Bosons with attraction between neighbours on the lattice of corner-sharing octahedra at filling 1

Each site of the infinite lattice of corner-sharing octahedra (the anion sites of a cubic perovskite) holds any number of bosons, n = b†b. A site has 8 neighbours.
H = −Σ_⟨ij⟩ K_ij − ½ Σ_⟨ij⟩ n_i n_j + Σ u_i, with K_ij = b_i†b_j + h.c. and u = 10n(n − 1).
Bound e, the lowest energy per site at mean density ⟨n⟩ = 1.

Bounds and percentage ranges are rounded outwards (lower ends down, upper ends up). Gaps and other percentages come from the printed numbers.

Anderson's bound writes H as a sum of overlapping cluster Hamiltonians h, each at least its lowest level. Single bonds need no chemical potential here. Each h conserves N = Σ n, so small N can be diagonalized (levels at or near the minimum are rounded down, to certified floors). For the tail of large N, h is bounded by a sum of one-site floors, since ±K_ij ≤ n_i + n_j, and 2n_i n_j ≤ n_i² + n_j².
A bond has h = −K₁₂ − ½n₁n₂ + (1/8)(u₁ + u₂). On |1, 1⟩, |2, 0⟩ (symmetrized) it is [−1/2, −2; −2, 5/2]. For N = 0…3 the lowest levels are 0, −1, −1.5001, −0.859. For whole n the floor is n² − 2.25n ≥ n − 2.5 on each end, so h ≥ N − 5, which is at least −1 from N = 4 on. So e ≥ 4 × (−1.5001) ≥ −6.001.

For the star of bonds around a site, let h be 0.55u − 1.07n at the centre, plus the mean of 0.45u + 0.42n − 4K − 2n n_centre over its 8 neighbours. For N = 0…12 the lowest levels are 0, −2.03, −2.895, −3.566, −4.108, −4.546, −4.885, −5.124, −5.2517, −5.2524, −5.107, −4.817, −4.395, and none is below −3.848 from there to N = 19. For whole n the floor is 4.5n² − 10.57n ≥ n − 7.07 on the centre and 0.4375n² − 1.01n ≥ n − 2.27 on each of 8 tips, so h ≥ N − 25.23, which is at least −5.23 from N = 20 on. The stars add up to H with u replaced by u − 0.65n, so e ≥ 0.65 − 5.2524 ≥ −4.603.

Trial states bound e from above. The best Gutzwiller product of one-site states that was found has probabilities P(0), P(1), … ≈ 0.169, 0.670, 0.154, 0.007, <0.001, … with |⟨b⟩| = 0.85. From its unrounded amplitudes, on-site energy 3.522, neighbours' interaction −2 and hopping −5.776 give e ≤ −4.254. Products of clusters of 2 sites, holding 1/8 of the bonds, give −4.263. Those of 3 sites, holding 1/4 of the bonds, give −4.273. Those of 4 sites, holding 5/16 of the bonds, give −4.279.

In the table, a cluster's bonds first have equal weights within a class, each with its share of its ends. Then each u, n, K_ij and n_i n_j gets its own weight. The chemical potential is optimized for every entry. Sectors up to the listed N are certified one by one, on symmetric states, which hold the lowest level by Perron–Frobenius. A star's rim is the bonds among its tips. Gaps from the reweighted bounds to −4.279 are relative to T = 5.77, the size of the hopping energy in the cluster product.
clusters | sites | N ≤ | states in the largest sector | e ≥ (equal) | e ≥ (reweighted) | gap | seconds
bonds | 2 | 24 | 13 | −6.001 | −6.001 | 30% | 0.06
triangles | 3 | 7 | 8 | −5.387 | −5.387 | 19% | 0.04
two triangles on one bond | 4 | 8 | 55 | −5.106 | −5.085 | 14% | 0.1
stars | 9 | 21 | 2624 | −4.612 | −4.603 | 5.6% | 1
stars with their rims | 9 | 21 | 63926 | −4.685 | −4.602 | 5.6% | 50

Once averaged over the lattice's symmetries, a state has the same ⟨n⟩, ⟨u⟩ and ⟨K⟩ throughout each class, and reweighting exploits that. The optimum of the equally weighted stars with their rims has these uncertified averages:
part | averages | its best share of the class's u or K
α: 1 site of degree 8 | ⟨n⟩ = 1.00, ⟨u⟩ = 3.21 | 0.50
β: 8 sites of degree 3 | ⟨n⟩ = 1.00, ⟨u⟩ = 2.94 | 0.50
8 bonds α–β | ⟨K⟩ = 1.42 | 0.88
8 bonds β–β | ⟨K⟩ = 1.48 | 0.12
After reweighting, ⟨u⟩ = 3.16 on sites and ⟨K⟩ = 1.46 on bonds. Leaving the weights of n, of u or of the bonds unoptimized gives −4.611, −4.659 or −4.682. With all weights free, also making equivalent sites agree on every P(n) up to n = 4 adds nothing visible. At the reweighted optimum (−4.602) the 9-site cluster has N = 9, and P(n) ≈ 0.153, 0.699, 0.143, 0.005, <0.001, … on a site of degree 8, against 0.167, 0.673, 0.153, 0.007, <0.001, … in the cluster product. Thus −4.602 ≤ e ≤ −4.279, and the Gutzwiller bound is too high by 0.43% to 6.1% of T.

With the hopping scaled by s, using reweighted stars:
s | e ≥ | Gutzwiller e ≤ | its largest |⟨b⟩|
1/4 | −2.067 | −2.000 | 0
1/2 | −2.398 | −2.067 | 0.47
3/4 | −3.275 | −2.934 | 0.76
5/4 | −6.148 | −5.779 | 0.89
3/2 | −7.812 | −7.419 | 0.92
2 | −11.334 | −10.901 | 0.95
As e is concave in s, the true hopping energy at s = 1 is at least (−11.334 + 4.279)/1 = −7.055 and at most (−4.279 + 3.275)/0.25 = −4.016.